Completing the square for He₂H₃⁶⁺ as a piece of the triangular lattice

Nuclei 1–5, of charges 2, 1, 1, 1, 2, are fixed in the xy plane at (0,0), (1,1), (3,1), (5,1) and (6,0), with x in units of 0.3 and y in units of 0.3√3. An electron in ℝ³, at distances r₁, …, r₅ from them, has H = −½Δ − 2/r₁ − 1/r₂ − 1/r₃ − 1/r₄ − 2/r₅ in atomic units. We bound its ground energy E from below by an inequality that holds point by point.

Bounds are rounded outwards (lower ones down, upper ones up), and the proved floor on W also leaves a small margin. Gaps, and the percentages of them closed, come from the printed numbers.

For any real vector field F, ‖∇ψ + Fψ‖² ≥ 0 shows that E is at least the infimum of W = V + ½div F − ½|F|², V being H's potential. With unit vectors uᵢ pointing away from the nuclei, div uᵢ = 2/rᵢ. So F = 2u₁ + u₂ + u₃ + u₄ + 2u₅ cancels V exactly, but reaches |F| = 7 far away and proves only E ≥ −24.5.

The point group C₂v makes the sites within {1,5} and {2,4} equivalent. The distances are
site | to 1 | to 2 | to 3 | to 4 | to 5
1 | 0 | 0.6 | 1.04 | 1.59 | 1.8
2 | 0.6 | 0 | 0.6 | 1.2 | 1.59
3 | 1.04 | 0.6 | 0 | 0.6 | 1.04

Keep those cusps but let F = Σ fᵢuᵢ weaken with tᵢ = rᵢ/(rᵢ + 0.8). Then V + ½div F = Σ [(fᵢ − Zᵢ)/rᵢ + ½uᵢ·∇fᵢ], Zᵢ being the charges. Tuning the coefficients, and then searching among round ones nearby, gives
f₁ = 2 − 2.9t₁ − 3.6t₁² + 0.4t₁t₂ + t₁t₃ + 1.7t₁t₄ + 2.2t₁t₅,
f₂ = 1 − 1.1t₂ − 2t₂² + 2.8t₂t₁ + 0.5t₂t₃ − 0.6t₂t₄ − 0.6t₂t₅,
f₃ = 1 − 2.2t₃ − 0.7t₃² + t₃(t₁+t₅) + t₃(t₂+t₄),
and the others by symmetry. Far away every t is 1, so Σ fᵢ = 2×0.8 + 2×0 + 2.1 = 3.7 and W = −6.845. At some nearer points, in floating point, with W from the two rounded columns before it:
point | all tᵢ | all fᵢ | V + ½div F | ½F² | W
centroid | 0.54 0.44 0.21 0.44 0.54 | 0.63 0.58 0.92 0.58 0.63 | −6.871 | 0.397 | −7.268
midway 1–2 | 0.27 0.27 0.50 0.63 0.68 | 1.81 0.61 0.65 0.65 −0.38 | −6.020 | 0.244 | −6.264
midway 2–3 | 0.50 0.27 0.27 0.53 0.62 | 0.98 0.78 0.87 0.60 0.08 | −6.374 | 0.228 | −6.602
midway 1–3 | 0.39 0.27 0.39 0.57 0.63 | 1.43 0.71 0.76 0.61 −0.04 | −6.706 | 0.165 | −6.871
midway 1–4 | 0.50 0.39 0.27 0.50 0.57 | 0.93 0.61 0.88 0.56 0.43 | −6.750 | 0.357 | −7.107
At a nucleus W stays finite, but can depend on the direction of approach: −6.03 ± 0.54 at 1, −6.55 ± 0.79 at 2 and −7.30 ± 0.07 at 3. The lowest value that a search finds is −7.417, at the distances 0.42, 0.76, 1.1, 1.6, 1.8 from the nuclei. Points prove nothing between them, so interval arithmetic covers space, up to symmetry, with about 90000 boxes, and proves W ≥ −7.43 in all of them and beyond. Hence E ≥ −7.43.

W is concave in the coefficients, so tuning them is a convex problem. The proved floors below come from unrounded coefficients, tuned with a penalty on their size and a margin far away to spare boxes; the last column is the optimum without those, on sample points and uncertified. If ten million boxes give no proof, the penalty is raised, and the table counts only the last try. Gaps are measured from the top of −7.1276 ≤ E ≤ −7.1201, which 14 Sturmian shells give in 2.6 s.
terms in fᵢ | coefficients | E ≥ | gap/(−E) | boxes | time | optimum
tᵢ | 3 | −11.4 | 60% | 2000 | 0.1 s | −11.3
up to tᵢ² | 6 | −8.94 | 26% | 20000 | 0.4 s | −8.86
up to tᵢ⁴ | 12 | −8.23 | 16% | 100000 | 0.7 s | −8.17
up to tᵢ², tᵢtⱼ | 16 | −7.28 | 2.2% | 6000000 | 18 s | −7.26
up to tᵢ³, tᵢtⱼ | 19 | −7.226 | 1.5% | 4000000 | 12 s | −7.221
up to tᵢ⁴, tᵢtⱼ, tᵢ²tⱼ, tᵢtⱼ² | 42 | −7.184 | 0.90% | 6000000 | 18 s | −7.150

From the optimum −8.86, two more powers of tᵢ close 40% of the gap, and the products tᵢtⱼ instead close 92%. Leaving out one product and its symmetric partners lowers the optimum −7.26 to −7.34 for t₁t₅ (1.8 apart), −7.31 for t₂t₃ (0.6 apart), −7.30 for t₁t₂ (0.6 apart), −7.29 for t₁t₄ (1.59 apart) and −7.29 for t₂t₄ (1.2 apart), but widens the fourth row's optimal gap by under a fifth for t₁t₃ (1.04 apart).